N-representability conditions along a potential curve: starting from 4 electrons in 5 orbitals of the cation C#C[CH+]C with its C2–C3 bond stretched to 1.60 Å

We compare three geometries.
A. The cation C₄H₅⁺ (SMILES C#C[CH+]C, with its heavy atoms numbered from the left), with its C2–C3 bond stretched from 1.37 to 1.60 Å. Its heavy atoms lie in the xy plane. Bond lengths in Å: C1–C2 1.22.
B. The cation C₄H₅⁺, with its C2–C3 bond stretched from 1.37 to 2.25 Å. Its heavy atoms lie in the xy plane. Bond lengths in Å: C1–C2 1.22.
C. The cation C₄H₅⁺, with its C2–C3 bond stretched from 1.37 to 3.35 Å. Its heavy atoms lie in the xy plane. Bond lengths in Å: C1–C2 1.22.

We keep 4 electrons in 5 localized RHF/6-31G orbitals, and freeze the other 24. Filled in the mean field: 1 = σ(C2–C3), 2 = π(C1–C2). Empty: 3 = σ*(C2–C3), 4 = pz(C3), 5 = π*(C1–C2).

H = Σ h_pq E_pq + ½ Σ (pq|rs)(E_pq E_rs − δ_qr E_ps), where E_pq = a_p†a_q + b_p†b_q, and a and b annihilate up and down electrons. Our bounds are for this finite model, defined by these rounded integrals, with h_pq = h_qp, (pq|rs) = (qp|rs) = (rs|pq) and all others zero. Repulsion integrals under 2 were replaced by their mean field. All energies are in millihartree. H leaves out the nuclear repulsion and the frozen electrons' energy, which change with the geometry, so only the gaps can be compared between geometries. Each integral is given at A/B/C.
h11 = −2374/−1869/−1602, h22 = −1802/−1669/−1541, h33 = −1556/−1619/−1525, h44 = −1517/−1328/−1200, h55 = −1496/−1330/−1190, h12 = 2/1/1, h13 = −159/−180/−114, h15 = 0/0/−2, h25 = 218/171/109, h35 = −3/−2/−4
(11|11) = 665/511/472, (11|22) = 356/305/226, (11|33) = 636/512/397, (11|44) = 464/409/429, (11|55) = 388/313/227, (22|22) = 480/480/486, (22|33) = 362/342/343, (22|44) = 247/184/133, (22|55) = 489/486/488, (33|33) = 653/553/491, (33|44) = 487/409/301, (33|55) = 397/353/348, (44|44) = 550/580/588, (44|55) = 260/185/132, (55|55) = 519/515/514
(12|12) = 19/14/7, (13|13) = 162/170/160, (14|14) = 27/26/50, (15|15) = 28/19/10, (23|23) = 15/16/16, (24|24) = 2/0/0, (25|25) = 144/144/146, (34|34) = 33/22/14, (35|35) = 27/23/21, (45|45) = 2/0/0
(11|13) = 5/−13/−91, (11|15) = 0/0/−2, (11|25) = −120/−88/−52, (11|35) = 0/0/2, (22|13) = 85/103/107, (22|15) = 0/0/2, (22|25) = 0/−9/−12, (22|35) = 0/0/−2, (33|13) = 0/21/64, (33|25) = −122/−106/−106, (44|13) = −102/−138/−152, (44|15) = 0/0/−2, (44|25) = −56/−37/−21, (44|35) = 0/0/2, (55|13) = 98/110/111, (55|15) = 0/0/2, (55|25) = −5/8/10, (55|35) = 0/0/−2
(12|15) = −22/−15/−7, (12|23) = 16/14/10, (12|35) = −21/−16/−11, (13|15) = 0/0/2, (13|25) = −40/−44/−44, (13|35) = 0/0/−2, (14|34) = −26/−23/−24, (15|23) = −19/−15/−11, (15|35) = 26/20/14, (23|35) = −19/−18/−17

We want one set of conditions that bounds the energy E of the lowest singlet well at all three geometries. Which are needed where? The variational 2-RDM (two-electron reduced density matrix) lower bound, or bootstrap, is a semidefinite program. Its unknowns are the one- and two-body moments (expectation values), and it minimizes ⟨H⟩ under conditions that the true state meets. The moments that it finds, the minimizer, need not be those of any state. They can be taken real, and averaged over spin rotations and the changes of orbitals' signs that leave H unchanged. We start with the sum rules ⟨N⟩ = 4, ⟨E_pq N⟩ = 4⟨E_pq⟩ and ⟨S²⟩ = 0, and with ⟨O†O⟩ ≥ 0 for every O that removes two electrons (the P condition), adds two (Q) or moves one (G). At each step we try further conditions, going on to larger ones, up to a limit, if none gains much. We shortlist them by their results, and from that list keep the cheapest that lowers the largest gap at least half as much as the best.

For orbital 1, say, α1 = a1†a1, β1 = b1†b1, α1′ = 1 − α1, n1 = E11, m1 = 2 − n1, S1 is its spin, and z1, s1 and d1 project on zero, single and double occupation. Numbers are computed in floating point unless they are called proved. Proved bounds are rounded outwards. Unproved energies and gains can be off by 1 in their last digit, as we round them so that they add up. Working uses the printed numbers, an expectation value given without working uses the unrounded moments, and a 0 may be a small number rounded.

The upper bounds come from trial states. Their main configurations are given as the number of electrons in each orbital, with their weights rounded down.
At A, the lowest singlet eigenvector is at −5866.982, with 22000 95.5%, 20002 3.1%, 02200 0.88%, 11101 0.26%, 02020 0.03%, 00202 0.03%.
At B, the lowest singlet eigenvector is at −4965.713, with 22000 90.8%, 02200 4.8%, 20002 3.1%, 11101 0.70%, 00202 0.20%, 02020 0.06%.
At C, the lowest singlet eigenvector is at −4521.259, with 22000 86.2%, 02200 6.9%, 20002 3.0%, 12100 1.9%, 11101 0.83%, 02020 0.38%.

Step 1. P, Q and G leave gaps of 2.050, 3.247 and 9.519.

We look at A. We show a few of the moments, rounded, in units of 10⁻⁴. We mostly pick ones that differ a lot from the trial state's, or that a test below depends on.
moment | meaning | trial state | minimizer
m1m2 | holes in σ(C2–C3) times holes in π(C1–C2) | 41 | 131
m1n5 | holes in σ(C2–C3) times electrons in π*(C1–C2) | 47 | 125
m2n3 | holes in π(C1–C2) times electrons in σ*(C2–C3) | 42 | 127
n3n5 | electrons in σ*(C2–C3) times electrons in π*(C1–C2) | 41 | 125
S3·S5 | spin correlation of σ*(C2–C3) and π*(C1–C2) | −20 | −3
E31² | a pair from σ(C2–C3) to σ*(C2–C3) | −1902 | −2047
E52² | a pair from π(C1–C2) to π*(C1–C2) | −3510 | −3608
Against the trial state, the minimizer changes the terms of H that move no electrons by +2.48. Among the others, it saves most on moving a pair from σ(C2–C3) to σ*(C2–C3) (−2.36), then a pair from π(C1–C2) to π*(C1–C2) (−1.41), then a pair from σ(C2–C3) to π*(C1–C2) (−0.73).
With K = n3 + n4 + n5 electrons excited, ⟨K(K − 1)⟩/⟨K⟩ would be 1 for double excitations alone. It is 1.03 in the trial state and 1.28 in the minimizer, whose excitations come in larger bunches.

To find the numbered tests, we scan thousands of simple inequalities at the minimizer, and pick a few that it breaks, favouring short ones with a large estimated gain. For contrast, we sometimes add one that it meets.

Erdahl's T1 condition is ⟨O†O + OO†⟩ ≥ 0 for any sum O of products of three annihilators. The three-body terms cancel.
(1) This tests the amplitude for moving two electrons from π(C1–C2) and σ*(C2–C3) to σ(C2–C3) and π*(C1–C2) with the T1 operators u = a1a3b5, v = a1b3a5 and w = a2a3b3, writing (u,v) for ⟨u†v + vu†⟩.
(u,u) = ⟨α1α3β5 + α1′α3′β5′⟩ = ⟨½ m1 − ¼ m1n3 − ¼ m1n5 + ¼ n3n5 + ⅓ S1·S3 − ⅓ S1·S5 − ⅓ S3·S5⟩ = ½(236) − ¼(456) − ¼(125) + ¼(125) + ⅓(−1) − ⅓(1) − ⅓(−3) ≈ 4.3
(v,v) = ⟨α1β3α5 + α1′β3′α5′⟩ = ⟨½ m1 − ¼ m1n3 − ¼ m1n5 + ¼ n3n5 − ⅓ S1·S3 + ⅓ S1·S5 − ⅓ S3·S5⟩ = ½(236) − ¼(456) − ¼(125) + ¼(125) − ⅓(−1) + ⅓(1) − ⅓(−3) ≈ 5.7
(w,w) = ⟨α2α3β3 + α2′α3′β3′⟩ = ⟨½ m2 + d3 − ½ m2n3⟩ = ½(694) + 112 − ½(127) = 395.5
(u,v) = ⟨−a3†b5†b3a5⟩ = ⟨⅔ S3·S5⟩ = ⅔(−3) = −2
(u,w) = ⟨a1†b5†b3a2⟩ = ⟨⅓ E12E53 + ⅙ E52E13⟩ = ⅓(326) + ⅙(−171) ≈ 80
(v,w) = ⟨−a1†a5†a3a2⟩ = ⟨−⅙ E12E53 + ⅙ E52E13⟩ = −⅙(326) + ⅙(−171) ≈ −83
For O = 3u − 3v − w, (O,O) = 9(4.3) + 9(5.7) + 395.5 − 18(−2) − 6(80) + 6(−83) = −456.5, which is impossible. The trial state gives 112.

We look at B.
moment | meaning | trial state | minimizer
d5 | π*(C1–C2) doubly occupied | 338 | 371
m1m2 | holes in σ(C2–C3) times holes in π(C1–C2) | 154 | 336
m2n3 | holes in π(C1–C2) times electrons in σ*(C2–C3) | 160 | 347
m2n5 | holes in π(C1–C2) times electrons in π*(C1–C2) | 1420 | 1570
E52² | a pair from π(C1–C2) to π*(C1–C2) | −3595 | −3743
Against the trial state, the minimizer changes the terms of H that move no electrons by +4.76. Among the others, it saves most on moving a pair from π(C1–C2) to π*(C1–C2) (−2.13), then a pair from σ(C2–C3) to σ*(C2–C3) (−2.04), then two electrons from σ(C2–C3) and π(C1–C2) to σ*(C2–C3) and π*(C1–C2) (−2.04).
⟨K(K − 1)⟩/⟨K⟩ is 1.25, against 1.09 in the trial state.

(2) X = m2 − n5, or 2 less the electrons in π(C1–C2) and π*(C1–C2), takes integer values, so X² ≥ X.
⟨X⟩ = ⟨m2 − n5⟩ = 879 − 788 = 91
⟨X²⟩ = ⟨m2 + n5 + 2 z2 + 2 d5 − 2 m2n5⟩ = 879 + 788 + 2(379) + 2(371) − 2(1570) = 27
⟨½X(X − 1)⟩ = ½(27) − ½(91) = −32, which is impossible. The trial state gives 3.8.

We look at C.
moment | meaning | trial state | minimizer
n4 | electrons in pz(C3) | 80 | 509
m1n4 | holes in σ(C2–C3) times electrons in pz(C3) | 161 | 937
S2·S4 | spin correlation of π(C1–C2) and pz(C3) | 0 | −289
S3·S5 | spin correlation of σ*(C2–C3) and π*(C1–C2) | −60 | −127
E31 | an electron from σ(C2–C3) to σ*(C2–C3) | 1341 | 1104
Against the trial state, the minimizer changes the terms of H that move no electrons by +13.43. Among the others, it saves most on moving an electron from σ(C2–C3) to σ*(C2–C3) (−11.42), then a pair from σ(C2–C3) to σ*(C2–C3) (−3.47).
⟨K(K − 1)⟩/⟨K⟩ is 1.45, against 1.03 in the trial state.

(3) This tests the amplitude for moving a pair from σ(C2–C3) to σ*(C2–C3) with the T1 operators u = a1b1a4, v = b1a3a4 and w = a3b3a4.
(u,u) = ⟨α1β1α4 + α1′β1′α4′⟩ = ⟨½ n4 + z1 − ½ m1n4⟩ = 676
(v,v) = ⟨β1α3α4 + β1′α3′α4′⟩ = ⟨½ m1 − ¼ m1n3 − ¼ m1n4 + ¼ n3n4 − ⅓ S1·S3 − ⅓ S1·S4 + ⅓ S3·S4⟩ = 160
(w,w) = ⟨α3β3α4 + α3′β3′α4′⟩ = ⟨1 − n3 − ½ n4 + d3 + ½ n3n4⟩ = 8723
(u,v) = ⟨a3†a1β1′ − a3†a1α4⟩ = ⟨½ E31m1 − ⅙ E31n4 + ⅙ E41E34⟩ = −359
(u,w) = ⟨a3†b3†b1a1⟩ = ⟨½ E31²⟩ = −2661
(v,w) = ⟨b3†b1 − b3†b1α3 − b3†b1α4⟩ = ⟨½ E31 − ½ E31n3 − ⅓ E31n4 − ⅙ E41E34⟩ = 830
For O = 4u + 2v + w, (O,O) = 16(676) + 4(160) + 8723 + 16(−359) + 8(−2661) + 4(830) = −3533, which is impossible. The trial state gives 89.

(4) An odd number of electrons in σ*(C2–C3) leaves a net spin. With Y = n3 − 1 and T = S3 + 2 S5, Y + 2Tz is odd, so its square is at least 1, and averaging over rotations gives 3Y² + 4T² ≥ 3.
⟨Y²⟩ = ⟨1 − n3 + 2 d3⟩ = 10000 − 2243 + 2(862) = 9481
⟨T²⟩ = ⟨¾ s3 + 3 s5 + 4 S3·S5⟩ = ¾(518) + 3(111) + 4(−127) = 213.5
⟨3Y² + 4T² − 3⟩ = 3(9481) + 4(213.5) − 30000 = −703, which is impossible. The trial state gives 306. Mixing in 703/1009 ≈ 70% of the trial state would repair it, so alone it can close at most that much of the gap.

T2 is like T1, but for products of a creator followed by two annihilators. Braces limit O to some orbitals. Three sets in braces give the orbitals for each of O's three factors. Doublet or quartet limits O to that spin. We can ask that a few orbitals have a positive reduced density matrix, with only the electron numbers and spins that the other orbitals can complete. Its higher moments are new unknowns, shared with any other condition on those orbitals.
A condition's cost is its number of Lagrange multipliers: one for an equation or inequality, and r(r + 1)/2 for each spin block with r rows, which makes 1000 for P, Q and G. Its gain is the rise in the bound when we add it and solve again.
To search for good orbitals for a type of condition, we estimate the gains of many choices at one geometry, solve with up to three of the most promising, and list the best at that geometry. Other candidates may just take the orbitals of a numbered test. In all we solve with 14 conditions, and list 12.
condition | cost | gain at A | gain at B | gain at C | largest gap
(4) alone | 1 | 0.002 | 0.085 | 0.162 | 9.357
(1) with any coefficients | 6 | 0.534 | 0.680 | 0.148 | 9.371
(2) for every choice of orbitals | 10 | 0.005 | 0.273 | 0.386 | 9.133
doublet T2 on {4}†{1,3}{1,3} | 10 | 0.000 | 0.006 | 0.476 | 9.043
T1 on {4}{1,3}{1,3} | 11 | 0.003 | 0.042 | 3.962 | 5.557
density matrix of {2,5} | 15 | 0.005 | 0.273 | 0.409 | 9.110
density matrix of {3,5} | 15 | 0.003 | 0.085 | 0.162 | 9.357
T1 on {3}{1,2}{3,5} | 24 | 0.552 | 0.715 | 0.209 | 9.310
doublet T1 on {1,3,4} | 36 | 0.031 | 0.193 | 4.576 | 4.943
T1 on {1,3,4} | 37 | 0.031 | 0.193 | 4.576 | 4.943
quartet T1 | 55 | 0.000 | 0.000 | 0.000 | 9.519
(3) for every choice of orbitals | 60 | 0.000 | 0.000 | 3.054 | 6.465
We keep T1 on {4}{1,3}{1,3}, and the gaps become 2.047, 3.205 and 5.557.

Step 2. The largest gap is at C.
moment | meaning | trial state | minimizer
n4 | electrons in pz(C3) | 80 | 432
m1n3 | holes in σ(C2–C3) times electrons in σ*(C2–C3) | 3222 | 3603
S2·S4 | spin correlation of π(C1–C2) and pz(C3) | 0 | −256
S3·S5 | spin correlation of σ*(C2–C3) and π*(C1–C2) | −60 | −139
E31 | an electron from σ(C2–C3) to σ*(C2–C3) | 1341 | 1391
⟨K(K − 1)⟩/⟨K⟩ is 1.31, against 1.03 in the trial state.

(5) An odd number of electrons in π(C1–C2) and pz(C3) leaves a net spin. With Y = 2 m1 − m2 − 2 n3 − n4 + 1 and T = S2 + S4, Y + 2Tz is odd, so 3Y² + 4T² ≥ 3.
⟨Y²⟩ = ⟨1 + 8 m1 − m2 − n4 + 8 z1 + 2 z2 + 8 d3 + 2 d4 − 4 m1m2 − 8 m1n3 − 4 m1n4 + 4 m2n3 + 2 m2n4 + 4 n3n4⟩ = 10000 + 8(2048) − 1269 − 432 + 8(872) + 2(368) + 8(738) + 2(62) − 4(939) − 8(3603) − 4(627) + 4(750) + 2(501) + 4(419) = 9013
⟨T²⟩ = ⟨¾ s2 + ¾ s4 + 2 S2·S4⟩ = ¾(533) + ¾(308) + 2(−256) ≈ 119
⟨3Y² + 4T² − 3⟩ = 3(9013) + 4(119) − 30000 = −2485, which is impossible. The trial state gives 1210.

(6) W = S3·S5 − S1·S5 vanishes unless π*(C1–C2) has an unpaired electron. If only orbital 3 has one too, W ≥ −¾, and if only 1 has, W ≥ −¼. If both have, W is 0 in the quartet and ±½√3 in the doublets. So, rounding down, W ≥ −⅞ s5.
⟨⅞ s5 + S3·S5 − S1·S5⟩ = ⅞(131) + (−139) − 45 ≈ −69, which is impossible. The trial state gives 20.4. So alone it can close at most 69/89.4 ≈ 77% of the gap.

We solve with 22 conditions, and list 10.
condition | cost | gain at A | gain at B | gain at C | largest gap
(6) alone | 1 | 0.003 | 0.084 | 0.389 | 5.168
doublet T2 on {2,5}†{3}{1,3} | 21 | 0.656 | 0.550 | 0.262 | 5.295
T1 on {2,3,5} | 37 | 0.055 | 0.053 | 0.637 | 4.920
T2 on {1,3}†{2,5}{2,5} | 39 | 1.307 | 1.167 | 0.578 | 4.979
doublet T1 on {3}{1,5}{1,2,3} | 45 | 0.225 | 0.091 | 0.379 | 5.178
T2 on {2,5}†{5}{1,3} | 46 | 0.766 | 1.179 | 0.987 | 4.570
(5) for every choice of orbitals | 60 | 0.001 | 0.039 | 0.304 | 5.253
(6) for every choice of orbitals | 60 | 0.006 | 0.084 | 0.389 | 5.168
density matrix of {2,3,5} | 91 | 0.655 | 0.902 | 2.186 | 3.371
T2 on {2,5}†{1,3}{2,5} | 172 | 1.180 | 1.608 | 1.550 | 4.007
We keep the density matrix of {2,3,5}, and the gaps become 1.392, 2.303 and 3.371.

Step 3. The largest gap is at C.
moment | meaning | trial state | minimizer
n4 | electrons in pz(C3) | 80 | 278
z1 | σ(C2–C3) empty | 776 | 846
S1·S3 | spin correlation of σ(C2–C3) and σ*(C2–C3) | −163 | −210
S2·S4 | spin correlation of π(C1–C2) and pz(C3) | 0 | −109
E31 | an electron from σ(C2–C3) to σ*(C2–C3) | 1341 | 1369
⟨K(K − 1)⟩/⟨K⟩ is 1.28, against 1.03 in the trial state.

(7) W = 8 S1·S3 + 3 S1·S2 vanishes unless σ(C2–C3) has an unpaired electron. If only orbital 3 has one too, W ≥ −6, and if only 2 has, W ≥ −9/4. If both have, W is 11/4 in the quartet and −25/4 or ¾ in the doublets. So W ≥ −(25/4) s1.
⟨(25/4) s1 + 8 S1·S3 + 3 S1·S2⟩ = (25/4)(245) + 8(−210) + 3(−5) ≈ −164, which is impossible. The trial state gives 274. So alone it can close at most 164/438 ≈ 37% of the gap.

(8) The spin of σ*(C2–C3) can couple to σ(C2–C3) only while that holds one electron, and S1·S3 is −¾ in a singlet and ¼ in a triplet. So S1·S3 ≥ −¾ s1.
⟨¾ s1 + S1·S3⟩ = ¾(245) + (−210) = −26.25, which is impossible. The trial state gives 48.

T2′ extends T2 by letting each of its two squares add its own single annihilators, on any of the same orbitals, to O.
We solve with 18 conditions, and list 11.
condition | cost | gain at A | gain at B | gain at C | largest gap
(7) alone | 1 | 0.001 | 0.000 | 0.122 | 3.249
quartet T1 on {1,2,3,4} | 10 | 0.000 | 0.000 | 0.000 | 3.371
density matrix of {1,3} | 15 | 0.000 | 0.000 | 0.173 | 3.198
density matrix of {1,2,3} | 91 | 0.367 | 0.172 | 0.493 | 2.878
T1 on {1,2}{2,3}{1,3,5} | 130 | 0.822 | 1.400 | 0.585 | 2.786
doublet T1 on {2,5}{1,2,3}{2,3,5} | 136 | 0.907 | 1.475 | 0.713 | 2.658
doublet T1 on {1,3,5}{2,3,5}{2,3,5} | 153 | 0.909 | 1.478 | 0.730 | 2.641
T1 on {1,2,3,5} | 220 | 1.030 | 1.565 | 1.019 | 2.352
density matrices of {1,2,3}, {1,3,4} and {1,3,5} | 273 | 0.443 | 0.227 | 1.448 | 2.076
T2′ on {1,3}†{1,3}{2,5} | 336 | 1.208 | 1.651 | 1.201 | 2.170
doublet T1 on {1,2}{2,3,4,5}{2,3,4,5} | 406 | 1.050 | 1.566 | 1.009 | 2.362
We keep doublet T1 on {2,5}{1,2,3}{2,3,5}, and the gaps become 0.485, 0.828 and 2.658.

Step 4. The largest gap is at C.
moment | meaning | trial state | minimizer
n4 | electrons in pz(C3) | 80 | 357
m1n3 | holes in σ(C2–C3) times electrons in σ*(C2–C3) | 3222 | 3374
S1·S5 | spin correlation of σ(C2–C3) and π*(C1–C2) | 12 | 37
S2·S4 | spin correlation of π(C1–C2) and pz(C3) | 0 | −152
E31 | an electron from σ(C2–C3) to σ*(C2–C3) | 1341 | 1370
⟨K(K − 1)⟩/⟨K⟩ is 1.22, against 1.03 in the trial state.

(9) This tests the amplitude for moving a pair from σ*(C2–C3) to pz(C3) with the T1 operators u = a1a3b3 and v = a1a4b4.
(u,u) = ⟨α1α3β3 + α1′α3′β3′⟩ = ⟨½ m1 + d3 − ½ m1n3⟩ = ½(1929) + 739 − ½(3374) = 16.5
(v,v) = ⟨α1α4β4 + α1′α4′β4′⟩ = ⟨½ m1 + d4 − ½ m1n4⟩ = ½(1929) + 61 − ½(519) = 766
(u,v) = ⟨a4†b4†b3a3⟩ = ⟨½ E43²⟩ = ½(416) = 208
For O = 4u − v, (O,O) = 16(16.5) + 766 − 8(208) = −634, which is impossible. The trial state gives 230.

(10) The spin of σ(C2–C3) can't pair fully with π(C1–C2) and σ*(C2–C3) at once. They have spin j ≤ 1, and its product with a spin ½ is at least −(j + 1)/2. So S1·(S2 + S3) ≥ −s1.
⟨s1 + S1·S2 + S1·S3⟩ = 254 + (−38) + (−201) = 15, so it holds. The trial state gives 58.

(11) The spin of σ(C2–C3) can couple to π*(C1–C2) only while that holds one electron. So S1·S5 ≤ ¼ s5.
⟨¼ s5 − S1·S5⟩ = ¼(121) − 37 = −6.75, which is impossible. The trial state gives 14.5. So alone it can close at most 6.75/21.25 ≈ 32% of the gap.

We solve with 11 conditions, and list 10.
condition | cost | gain at A | gain at B | gain at C | largest gap
(11) alone | 1 | 0.000 | 0.000 | 0.011 | 2.647
T1 on {1}{3,4}{3,4} | 11 | 0.088 | 0.029 | 0.232 | 2.426
density matrix of {1,5} | 15 | 0.000 | 0.000 | 0.012 | 2.646
(10) for every choice of orbitals | 30 | 0.001 | 0.000 | 0.000 | 2.658
(9) for every choice of orbitals | 60 | 0.086 | 0.004 | 0.229 | 2.429
doublet T2 on {1,3}†{1,3}{2,5} | 136 | 0.250 | 0.133 | 0.614 | 2.044
doublet T1 on {1,2,3,5} | 210 | 0.123 | 0.090 | 0.306 | 2.352
T1 on {1,2,3,5} | 220 | 0.123 | 0.090 | 0.306 | 2.352
density matrices of {1,2,3}, {1,3,4} and {1,3,5} | 273 | 0.274 | 0.352 | 1.777 | 0.881
doublet T2 on {2,3,5}†{1,3}{1,3,5} | 300 | 0.182 | 0.175 | 0.319 | 2.339
We keep the density matrices of {1,2,3}, {1,3,4} and {1,3,5}, and the gaps become 0.211, 0.476 and 0.881.

The non-parallelity error, the largest gap less the smallest, has gone from 7.469 to 0.670. For comparison, P, Q and G would leave 0.205, 0.645 and 2.819 with all of T1 at a cost of 875, or 0.009, 0.077 and 0.201 with all of T2′ at a cost of 10455.

For the conditions that we kept, the Lagrange multipliers write H as a constant plus terms with nonnegative expectation values (a sum-of-squares certificate, too long to print). Rounding them and the trial states, checking in exact arithmetic and rounding the result outwards proves −5867.193 ≤ E(A) ≤ −5866.981, −4966.189 ≤ E(B) ≤ −4965.712 and −4522.141 ≤ E(C) ≤ −4521.259.
Evaluating the certificate in the trial state shows where the remaining gap at C is, rounded so as to add up: 0.115 in P, 0.045 in Q, 0.487 in G, 0.028 in the density matrix of {2,3,5}, 0.082 in doublet T1 on {2,5}{1,2,3}{2,3,5} and 0.124 in the density matrices of {1,2,3}, {1,3,4} and {1,3,5}. The other condition has under 0.001.